Sturmian bounds for HeH₅⁶⁺ as a piece of the body-centred cubic lattice

Nuclei 1–6, of charges 1, 1, 2, 1, 1, 1, are fixed at (0,1,1), (1,0,0), (2,1,1), (2,3,1), (3,0,0) and (3,2,2), in units of 2.5/√3. An electron in ℝ³, at distances r₁, …, r₆ from them, has H = −½Δ − 1/r₁ − 1/r₂ − 2/r₃ − 1/r₄ − 1/r₅ − 1/r₆ in atomic units. We enclose its ground energy E.

Bounds are rounded outwards (lower ones down, upper ones up), and the ratios Mv/v up for E's lower bound and down for its upper one. Gaps and percentages of −E come from the printed bounds.

The point group is C₁, and no two sites are equivalent. The table gives the distances Rᵢⱼ, the potential of the other charges Zⱼ, and ⟨H⟩ (rounded up) in each nucleus's own 1s orbital. Distances, overlaps and matrices are shown rounded, but used unrounded.
site | to 1 | to 2 | to 3 | to 4 | to 5 | to 6 | Σ Zⱼ/Rᵢⱼ | 1s energy
1 | 0 | 2.5 | 2.89 | 4.08 | 4.79 | 4.79 | 1.76 | −2.23
2 | 2.5 | 0 | 2.5 | 4.79 | 2.89 | 5 | 1.96 | −2.42
3 | 2.89 | 2.5 | 0 | 2.89 | 2.5 | 2.5 | 1.89 | −3.89
4 | 4.08 | 4.79 | 2.89 | 0 | 4.79 | 2.5 | 1.76 | −2.23
5 | 4.79 | 2.89 | 2.5 | 4.79 | 0 | 4.08 | 1.81 | −2.28
6 | 4.79 | 5 | 2.5 | 2.5 | 4.08 | 0 | 1.85 | −2.32
Site 3 gives E ≤ −3.89, and merging all 7 units of charge gives E ≥ −24.5.

In the inner product of −½Δ + k²/2, k/rᵢ = Σₙ Pᵢₙ/n, where Pᵢₙ projects on the n² Sturmians of shell n about site i (hydrogen orbitals, all with exponent k). So H ≥ −k²/2 exactly when K = Σ ZᵢPᵢₙ/n is at most k (Birman–Schwinger). Past shell N, replacing 1/n by 1/(N+1) raises K and gives a lower bound on E, while replacing it by 0 gives an upper bound. As Σₙ Pᵢₙ = 1, either leaves a finite matrix.

For N = 1, K ≤ 3.5 + ½Σ ZᵢPᵢ₁, and that sum's nonzero eigenvalues are those of Mᵢⱼ = S(Rᵢⱼ)Zⱼ, with the overlap S(R) = (1+kR)e^(−kR). For a positive v, the top one lies between the least and greatest (Mv)ᵢ/vᵢ (Collatz–Wielandt). At k = 4.6, S(2.5) = 0.00013 and the rest are under 0.0005. With v = 1 the greatest ratio is 2.001. So K ≤ 3.5 + 2.001/2 ≤ 4.6, and E ≥ −10.58.
For the upper bound, K ≥ Σ ZᵢPᵢ₁. At k = 2, S(2.5) = 0.040, S(2.89) = 0.021, S(4.08) = 0.0026, S(4.79) = 0.00073 and the rest are under 0.0005. Here are M and a v:
M | 1 | 2 | 3 | 4 | 5 | 6 | v | Mv/v
1 | 1 | 0.040 | 0.042 | 0.003 | 0.001 | 0.001 | 0 | –
2 | 0.040 | 1 | 0.081 | 0.001 | 0.021 | <0.001 | 1 | 2.072
3 | 0.021 | 0.040 | 2 | 0.021 | 0.040 | 0.040 | 13 | 2.009
4 | 0.003 | 0.001 | 0.042 | 1 | 0.001 | 0.040 | 0 | –
5 | 0.001 | 0.021 | 0.081 | 0.001 | 1 | 0.003 | 1 | 2.074
6 | 0.001 | <0.001 | 0.081 | 0.040 | 0.003 | 1 | 1 | 2.054
So K reaches 2.009 ≥ 2, and E ≤ −2.

More shells, with k tuned, give these bounds in interval arithmetic.
N | functions | tail 7/(N+1) | lower | upper | gap/(−E) | time
1 | 6 | 7/2 | −10.2 | −2.0 | 216% | 20 ms
2 | 30 | 7/3 | −6.73 | −2.17 | 120% | 20 ms
3 | 84 | 7/4 | −5.29 | −2.57 | 72% | 20 ms
4 | 180 | 7/5 | −4.58 | −3.03 | 41% | 50 ms
6 | 546 | 1 | −4.10 | −3.64 | 12% | 0.3 s
8 | 1224 | 7/9 | −3.99 | −3.77 | 5.8% | 1.6 s
9 | 1710 | 7/10 | −3.96 | −3.80 | 4.2% | 3.3 s
From N = 6 to 9 the gap falls like N^−2.6. At N = 9 the printed upper bound still doesn't beat site 3's single orbital, −3.89. An uncertified Ritz calculation in 303 Gaussians gives −3.90.

A cut only misprices the weight beyond it. Here, uncertified, are the N = 9 trial state's weights ⟨Pᵢₙ⟩ in percent, the Gaussians' ⟨1/rᵢ⟩ = −∂E/∂Zᵢ, and the same derivative of the N = 2 lower bound.
site | n=1 | 2 | 3 | 4 | 5 | 6 | 7 | n>7 | ⟨1/rᵢ⟩ | at N=2
1 | <0.1 | 0.4 | 3.3 | 13.5 | 26.7 | 23.5 | 10.3 | 22.3 | 0.348 | 1.22
2 | 0.2 | 1.6 | 8.7 | 23.7 | 28.7 | 14.7 | 6.7 | 15.7 | 0.405 | 1.22
3 | 84.5 | 14.3 | 1.1 | 0.1 | <0.1 | <0.1 | <0.1 | <0.1 | 1.99 | 3.67
4 | <0.1 | 0.4 | 3.3 | 13.4 | 26.6 | 23.6 | 10.4 | 22.3 | 0.347 | 1.22
5 | 0.2 | 1.4 | 8.3 | 23.6 | 29.4 | 14.8 | 6.4 | 15.9 | 0.402 | 1.22
6 | 0.1 | 1.3 | 7.9 | 22.9 | 29.4 | 15.8 | 6.8 | 15.8 | 0.399 | 1.22
So ⟨−½Δ⟩ ≈ −3.896 + 0.348 + 0.405 + 2×1.99 + 0.347 + 0.402 + 0.399 ≈ 2.0. Cutting only some sites from 6 shells to 2 drops the lower bound from −4.097 to −4.517 for {1} (11% of −E), −4.517 for {4} (11%), −4.483 for {6} (10%), −4.481 for {2} (10%), −4.481 for {5} (10%) and −4.098 for {3} (0.026%).

Multiplying every length by t, at N = 6, with the nuclear repulsion U ≥ 6.457/t:
t | E | gap/(−E) | E + U at least
0.25 | [−8.966, −8.931] | 0.39% | 16.8
0.5 | [−5.822, −5.722] | 1.7% | 7.09
0.75 | [−4.64, −4.39] | 5.7% | 3.96
1 | [−4.10, −3.64] | 13% | 2.35
1.25 | [−3.85, −3.11] | 24% | 1.31
1.5 | [−3.74, −2.71] | 38% | 0.564
2 | [−3.69, −2.21] | 67% | −0.462
E rises with t (Lieb–Simon), so each row's lower bound holds out to the next, starting from −24.5 at t = 0. That keeps E + U above He⁺'s −2 for all t ≤ 2.